Bounds on the magnetization curve of the spin-3/2 Heisenberg antiferromagnet on a modulated simple cubic lattice, J = (1, 3/4)

Spins 3/2 sit on an infinite simple cubic lattice with a periodic pattern of couplings. Its 3D cell has four sites (A1 to A3, B), and B(0,−1,0) is B shifted by (0,−1,0) cells. Each cell's twelve bonds form two symmetry classes:
class 1, J₁ = 1: A1–B(0,−1,0), A1–B(0,0,1), A2–B, A2–B(1,0,1), A3–B, A3–B(−1,−1,0) (making separate nets)
class 2, J₂ = 3/4: A1–A2, A1–A2(−1,−1,0), A1–A3, A1–A3(1,0,1), A2–A3(1,0,0), A2–A3(1,1,1) (making a connected net)
H = Σ J Sᵢ·Sⱼ − h Σ Sᶻᵢ counts each bond once, with ħ = 1. Bound the ground-state energy per site e at every h ≥ 0, and the field h* at which all spins become polarized.

Decimal bounds and ranges are rounded outwards (lower ends down, upper ends up). Gaps and the trial energy's size come from the rounded bounds.

Let c₁, c₂ be the mean of ⟨S·S⟩ over each class, and m that of ⟨Sᶻ⟩, which by site letter is m = (3/4)m(A) + (1/4)m(B). Then e = (3/2)c₁ + (9/8)c₂ − hm. A piece with total spin T has Tᶻ ≤ T, so any rising line under its levels, plotted against T, is an operator inequality in Tᶻ. Averaged over the piece's symmetry copies, it holds for these means in any state. S₁, S₂, … are a piece's spins as listed, and a sum of spins shares its letter with its quantum number.

The bond A1–B(0,−1,0) has levels −15/4, −11/4, −3/4, 9/4 at T = 0, 1, 2, 3, so c₁ ≥ max[−15/4, m(A) + m(B) − 15/4, 2m(A) + 2m(B) − 19/4, 3m(A) + 3m(B) − 27/4].
The bond A1–A2 likewise gives c₂ ≥ max[−15/4, 2m(A) − 15/4, 4m(A) − 19/4, 6m(A) − 27/4].
(a) On the square {A1, B, A2, A3} (opposite corners first), K = S₁+S₂, L = S₃+S₄ and T = K+L give K·L = (1/2)T(T+1) − (1/2)L(L+1) − (1/2)K(K+1). Its lowest level for each T is −12, −11, −9, −6, −2, 3, 9 at T = 0, 1, 2, 3, 4, 5, 6, and Tᶻ averages to 3m(A) + m(B). So
  2c₁ + 2c₂ ≥ max[−12, 3m(A) + m(B) − 12, 6m(A) + 2m(B) − 13, 9m(A) + 3m(B) − 15, 12m(A) + 4m(B) − 18, 15m(A) + 5m(B) − 22, 18m(A) + 6m(B) − 27].
(b) On the six-arm star {B, A2, A3, A1(0,1,0), A1(0,0,−1), A2(−1,0,−1), A3(1,1,0)}, K = S₂+…+S₇ and T = S₁+K give S₁·K = (1/2)T(T+1) − (1/2)K(K+1) − 15/8. Its lowest level for each T is −9/2, −6, −15/2, −9, −21/2, −12, −27/2, −15, −13/2, 3, 27/2 at T = 1/2, 3/2, 5/2, 7/2, 9/2, 11/2, 13/2, 15/2, 17/2, 19/2, 21/2, and Tᶻ averages to 6m(A) + m(B). So
  6c₁ ≥ max[−15, 51m(A) + (17/2)m(B) − 315/4, 57m(A) + (19/2)m(B) − 349/4, 63m(A) + (21/2)m(B) − 387/4].
(c) The six-arm star {A1, A2, A3, B(0,−1,0), B(0,0,1), A2(−1,−1,0), A3(1,0,1)} has the levels of (b), and Tᶻ averages to 5m(A) + 2m(B). So
  2c₁ + 4c₂ ≥ max[−15, (85/2)m(A) + 17m(B) − 315/4, (95/2)m(A) + 19m(B) − 349/4, (105/2)m(A) + 21m(B) − 387/4].

Minimizing e under these, with c₁ ≤ 9/4, c₂ ≤ 9/4, |m(A)| ≤ 3/2 and |m(B)| ≤ 3/2, gives a broken line:
h | optimal c₁, c₂ | optimal m(A), m(B) | e ≥
0 to 9/2 | −5/2, −5/2 | 9/16, −3/16 | −105/16 − (3/8)h
9/2 to 27/4 | −5/2, −2 | 11/16, −1/16 | −6 − (1/2)h
27/4 to 9 | −5/2, −1/2 | 25/24, −1/8 | −69/16 − (3/4)h
9 to 12 | −5/2, 3/4 | 5/4, −1/8 | −93/32 − (29/32)h
12 to 51/4 | −7/4, 3/4 | 5/4, 1/4 | −57/32 − h
51/4 to 1825/132 | −421/284, 327/284 | 187/142, 45/142 | −2109/2272 − (303/284)h
1825/132 to 391/28 | −13/12, 4/3 | 4/3, 1/2 | −1/8 − (9/8)h
391/28 to 2505/172 | −3/4, 111/76 | 51/38, 25/38 | 315/608 − (89/76)h
2505/172 to 723/43 | −9/172, 267/172 | 119/86, 73/86 | 2295/1376 − (5/4)h
723/43 to 17 | 1/2, 7/4 | 17/12, 1 | 87/32 − (21/16)h
above 17 | 9/4, 9/4 | 3/2, 3/2 | 189/32 − (3/2)h
As e is concave in h, and its slope is at least −3/2, only the corners need proof, each by a positive combination of the inequalities. For example:
  h = 0: e = (15/16)c₁ + (9/16)(c₁ + 2c₂) ≥ −75/32 − 135/32 = −105/16
  h = 51/4: e = (9/8)(c₁ − 2m(A) − 2m(B)) + (3/4)(c₂ − 6m(A)) + (3/16)(2c₁ + 2c₂ − 15m(A) − 5m(B)) ≥ −171/32 − 81/16 − 33/8 = −465/32
  h = 17: e = (13/10)(c₁ − 3m(A) − 3m(B)) + (9/8)(c₂ − 6m(A)) + (1/20)(4c₁ − 42m(A) − 7m(B)) ≥ −351/40 − 243/32 − 129/40 = −627/32

Trial states give upper bounds. In the cone state the spins have azimuth 0° at A1, 180° at A2, 180° at A3, 0° at B, advancing by 180°, 180° and 180° per cell along the axes, and one polar angle θ. So e ≤ −(189/32) sin²θ + (189/32) cos²θ − (3/2)h cos θ, which is least at cos θ = (4/63)h, up to 1.
State 1 has all spins up: c₁ = 9/4, c₂ = 9/4 and m = 3/2, so e ≤ 189/32 − (3/2)h.

The pieces are added one at a time below. Gaps are relative to 5.906, the size of the trial energy at h = 0. The last column is what the inequalities allow once e is at most the trial energy, before that is rounded.
h | e ≥ from bonds | with (a) | with (b) | with (c) | e ≤ | gap | m over its saturated value
0 | −9.844 | −8.157 | −7.688 | −6.563 | −5.906 (cone) | 11% | ≤ 0.35
2.5 | −9.844 | −8.219 | −7.750 | −7.500 | −6.203 (cone) | 22% | ≤ 0.50
5 | −9.969 | −8.969 | −8.500 | −8.500 | −7.096 (cone) | 24% | 0.07 to 0.64
7.5 | −10.969 | −10.219 | −9.938 | −9.938 | −8.584 (cone) | 23% | 0.17 to 0.75
10 | −12.469 | −12.032 | −11.969 | −11.969 | −10.668 (cone) | 22% | 0.29 to 0.85
12.5 | −14.469 | −14.282 | −14.282 | −14.282 | −13.346 (cone) | 16% | 0.46 to 0.93
15 | −17.344 | −17.344 | −17.083 | −17.083 | −16.620 (cone) | 7.8% | 0.63 to 1.00

Above h = 17 the lower bound equals the polarized state's energy, so h* ≤ 17. The cone is lower than that state up to h = 63/4. Small tilts εu, with u = 3, −3, −3, 4 on A1, A2, A3, B and reversed with each step along the first, second or third axis, do better. As Σ(uᵢ − uⱼ)² is 294 and 216 by class, they change a cell's energy by ε²/2 times hΣSᵢuᵢ² − ΣJSᵢSⱼ(uᵢ − uⱼ)² = (129/2)h − 1026, which is negative for h < 684/43. So 15.906 ≤ h* ≤ 17.000.